Sturmian bounds for He₅H₃¹²⁺ as a piece of the face-centred cubic lattice

Nuclei 1–8, of charges 2, 2, 2, 2, 1, 2, 1, 1, are fixed at (0,0,1), (0,2,1), (1,0,0), (1,2,0), (2,0,1), (2,1,2), (2,2,1) and (3,1,1), in units of 1.2/√2. An electron in ℝ³, at distances r₁, …, r₈ from them, has H = −½Δ − 2/r₁ − 2/r₂ − 2/r₃ − 2/r₄ − 1/r₅ − 2/r₆ − 1/r₇ − 1/r₈ in atomic units. We enclose its ground energy E.

Bounds are rounded outwards (lower ones down, upper ones up), and the ratios Mv/v up for E's lower bound and down for its upper one. Gaps and percentages of −E come from the printed bounds.

The point group Cs makes the sites within {1,2}, {3,4} and {5,7} equivalent. The table gives the distances Rᵢⱼ, the potential of the other charges Zⱼ, and ⟨H⟩ (rounded up) in each nucleus's own 1s orbital. Distances, overlaps and matrices are shown rounded, but used unrounded.
site | to 1 | to 2 | to 3 | to 4 | to 5 | to 6 | to 7 | to 8 | Σ Zⱼ/Rᵢⱼ | 1s energy
1 | 0 | 1.70 | 1.2 | 2.08 | 1.70 | 2.08 | 2.4 | 2.68 | 6.15 | −8.09
3 | 1.2 | 2.08 | 0 | 1.70 | 1.2 | 2.08 | 2.08 | 2.08 | 6.57 | −8.48
5 | 1.70 | 2.4 | 1.2 | 2.08 | 0 | 1.2 | 1.70 | 1.2 | 7.73 | −7.16
6 | 2.08 | 2.08 | 2.08 | 2.08 | 1.2 | 0 | 1.2 | 1.2 | 6.35 | −8.27
8 | 2.68 | 2.68 | 2.08 | 2.08 | 1.2 | 1.2 | 1.2 | 0 | 6.75 | −6.46
Site 3 gives E ≤ −8.48, and merging all 13 units of charge gives E ≥ −84.5.

In the inner product of −½Δ + k²/2, k/rᵢ = Σₙ Pᵢₙ/n, where Pᵢₙ projects on the n² Sturmians of shell n about site i (hydrogen orbitals, all with exponent k). So H ≥ −k²/2 exactly when K = Σ ZᵢPᵢₙ/n is at most k (Birman–Schwinger). Past shell N, replacing 1/n by 1/(N+1) raises K and gives a lower bound on E, while replacing it by 0 gives an upper bound. As Σₙ Pᵢₙ = 1, either leaves a finite matrix.

For N = 1, K ≤ 6.5 + ½Σ ZᵢPᵢ₁, and that sum's nonzero eigenvalues are those of Mᵢⱼ = S(Rᵢⱼ)Zⱼ, with the overlap S(R) = (1+kR)e^(−kR). For a positive v, the top one lies between the least and greatest (Mv)ᵢ/vᵢ (Collatz–Wielandt). At k = 7.6, S(1.2) = 0.0011 and the rest are under 0.0005. With v = 1 the greatest ratio is 2.004. So K ≤ 6.5 + 2.004/2 ≤ 7.6, and E ≥ −28.88.
For the upper bound, K ≥ Σ ZᵢPᵢ₁. At k = 2.6, S(1.2) = 0.182, S(1.70) = 0.066, S(2.08) = 0.029, S(2.4) = 0.014 and S(2.68) = 0.0074. Here are M, with its columns summed over equivalent sites, and a v:
M | 1,2 | 3,4 | 5,7 | 6 | 8 | v | Mv/v
1 | 2.131 | 0.421 | 0.080 | 0.058 | 0.007 | 4 | 2.637
3 | 0.421 | 2.131 | 0.211 | 0.058 | 0.029 | 4 | 2.708
5 | 0.160 | 0.421 | 1.066 | 0.364 | 0.182 | 2 | 2.864
6 | 0.115 | 0.115 | 0.364 | 2 | 0.182 | 3 | 2.610
8 | 0.030 | 0.115 | 0.364 | 0.364 | 1 | 1 | 3.399
So K reaches 2.610 ≥ 2.6, and E ≤ −3.38.

More shells, with k tuned, give these bounds in interval arithmetic. Only functions invariant under Cs are needed, as the ground state is positive.
N | functions | tail 13/(N+1) | lower | upper | gap/(−E) | time
1 | 5 | 13/2 | −28.2 | −3.5 | 260% | 40 ms
2 | 23 | 13/3 | −16.2 | −5.1 | 117% | 40 ms
3 | 62 | 13/4 | −11.7 | −6.9 | 50% | 30 ms
4 | 130 | 13/5 | −10.2 | −8.3 | 20% | 40 ms
6 | 385 | 13/7 | −9.64 | −9.38 | 2.7% | 0.1 s
8 | 852 | 13/9 | −9.579 | −9.486 | 0.98% | 0.5 s
10 | 1595 | 13/11 | −9.561 | −9.513 | 0.50% | 2.6 s
From N = 6 to 10 the gap falls like N^−3.3. The upper bound passes site 3's −8.48 by N = 6. An uncertified Ritz calculation in 425 Gaussians gives −9.542.

A cut only misprices the weight beyond it. Here, uncertified, are the N = 10 trial state's weights ⟨Pᵢₙ⟩ in percent, the Gaussians' ⟨1/rᵢ⟩ = −∂E/∂Zᵢ, and the same derivative of the N = 2 lower bound.
site | n=1 | 2 | 3 | 4 | 5 | 6 | 7 | n>7 | ⟨1/rᵢ⟩ | at N=2
1 | 6.4 | 12.8 | 22.5 | 26.2 | 18.6 | 8.3 | 2.4 | 2.8 | 0.826 | 2.78
3 | 12.7 | 18.5 | 23.2 | 22.1 | 15.0 | 5.3 | 1.0 | 2.2 | 1.00 | 2.83
5 | 4.3 | 14.6 | 26.6 | 26.9 | 14.9 | 6.7 | 3.0 | 3.0 | 0.800 | 1.86
6 | 5.9 | 10.6 | 17.9 | 24.5 | 23.4 | 11.5 | 2.0 | 4.2 | 0.769 | 1.87
8 | 0.9 | 5.1 | 14.8 | 23.6 | 24.3 | 18.1 | 7.5 | 5.7 | 0.594 | 1.86
So ⟨−½Δ⟩ ≈ −9.542 + 4×0.826 + 4×1.00 + 2×0.800 + 2×0.769 + 0.594 ≈ 1.5. Cutting only some sites from 8 shells to 2 drops the lower bound from −9.579 to −10.79 for {1,2} (13% of −E), −10.64 for {3,4} (11%), −10.20 for {6} (6.5%), −10.04 for {5,7} (4.8%) and −9.912 for {8} (3.5%).

Changing the charge of {8}, at N = 8:
charge | E
0.25 | [−9.156, −9.065]
0.5 | [−9.293, −9.201]
0.75 | [−9.434, −9.341]
1 | [−9.579, −9.486]
1.25 | [−9.731, −9.639]
1.5 | [−9.893, −9.801]
E is concave in it, with slope −⟨1/r₈⟩. So the chords from 1 to 0.25 and 1.5 prove 0.44 ≤ ⟨1/r₈⟩ ≤ 0.814.